An electron in a nanocrystal of tetrahedral symmetry with 34 facets

In nm, the crystal is cut out by x ≤ 2, x + y ≤ 3, x + y − z ≤ 3 and 2x + y + z ≤ 5, with their images under permutations of x, y and z and changes of two signs. Bound the lowest eigenvalue λ of the continuum −∇² with hard walls, and the confinement energy 38.1λ/m meV for an effective mass of m = 0.25 electron masses.

Bounds are rounded outwards (lower ones down, upper ones up). Gaps, percentages and energies in meV come from the printed bounds.

facet | copies | corners | area | distance from (0, 0, 0) | copies×area/distance
x = 2 | 6 | (2, 0, −1), (2, 1, 0), (2, 0, 1), (2, −1, 0) | 2 | 2 | 6
x + y = 3 | 12 | (2, 1, 0), (1, 2, 0), (3/2, 3/2, 1/2) | √2/4 | 3√2/2 | 2
x + y − z = 3 | 4 | (1, 0, −2), (0, 1, −2), (0, 2, −1), (1, 2, 0), (2, 1, 0), (2, 0, −1) | 3√3 | √3 | 12
2x + y + z = 5 | 12 | (2, 1, 0), (3/2, 3/2, 1/2), (5/4, 5/4, 5/4), (3/2, 1/2, 3/2), (2, 0, 1) | 5√6/8 | 5√6/6 | 9

The volume is 8 + 3 + 12 + 25/2 = 71/2, and a ball of that volume has a lower level (Faber–Krahn), so λ ≥ 2.374. A trial state that is constant on scaled copies of the surface gives λ ≤ π²Σ(area/distance)/(3×volume) ≈ π²×29.000/(3×35.500), at most 2.688.

The section at height z or −z has the area S = 14 − 2z − 3z² for 0 ≤ z ≤ 1/2, 43/3 − 10z/3 − 5z²/3 for 1/2 ≤ z ≤ 1, 49/3 − 22z/3 + z²/3 for 1 ≤ z ≤ 5/4, 8 + 6z − 5z² for 5/4 ≤ z ≤ 3/2 and 26 − 18z + 3z² for 3/2 ≤ z ≤ 2. By Faber–Krahn in the plane it costs at least V = (2.4048255…)²π/S, so the lowest level of −f″ + Vf is a lower bound. With each slab's least V, integrate −f″ + Vf = 2.21f downwards from f(2) = 0:

down to z | largest S | V ≥ | −f′/f
1.9 | 2.630 | 6.90 | 10.2
1.8 | 3.320 | 5.47 | 5.23
1.7 | 4.070 | 4.46 | 3.59
1.6 | 4.880 | 3.72 | 2.76
1.5 | 5.750 | 3.15 | 2.23
1.4 | 6.600 | 2.75 | 1.87
1.3 | 7.350 | 2.47 | 1.60
1.2 | 8.013 | 2.26 | 1.38
1.1 | 8.670 | 2.09 | 1.20
1 | 9.333 | 1.94 | 1.05
0.9 | 9.983 | 1.81 | 0.914
0.8 | 10.60 | 1.71 | 0.792
0.7 | 11.18 | 1.62 | 0.679
0.6 | 11.73 | 1.54 | 0.573
0.5 | 12.25 | 1.48 | 0.472
0.4 | 12.72 | 1.42 | 0.375
0.3 | 13.13 | 1.38 | 0.281
0.2 | 13.48 | 1.34 | 0.189
0.1 | 13.77 | 1.31 | 0.097
0 | 14.00 | 1.29 | 0.0045

With no node and f still growing at the middle, λ ≥ 2.21. Among states even under x ↔ y and x ↔ −y, Liu's Crouzeix–Raviart bound (12258 faces) puts the first two levels above 2.29 and 4.31. Given the second, Lehmann–Goerisch turns each Ritz upper bound into a lower one, here with polynomials on 104 tetrahedra:

degree | functions | lower | upper | gap/upper | time
2 | 112 | 2.39 | 2.53 | 5.5% | 30 ms
3 | 407 | 2.4644 | 2.4697 | 0.21% | 70 ms
4 | 1000 | 2.4668 | 2.4682 | 0.057% | 0.2 s
6 | 3496 | 2.46755 | 2.46774 | 0.0077% | 0.8 s

With 2.46755 ≤ λ ≤ 2.46774, the energy is 376.054 to 376.084 meV, of which Faber–Krahn proves 96% and the slices 90%. The lowest level that is odd under x ↔ y lies in [4.9826, 4.9886], by the same method, so it is 383.26 to 384.21 meV higher.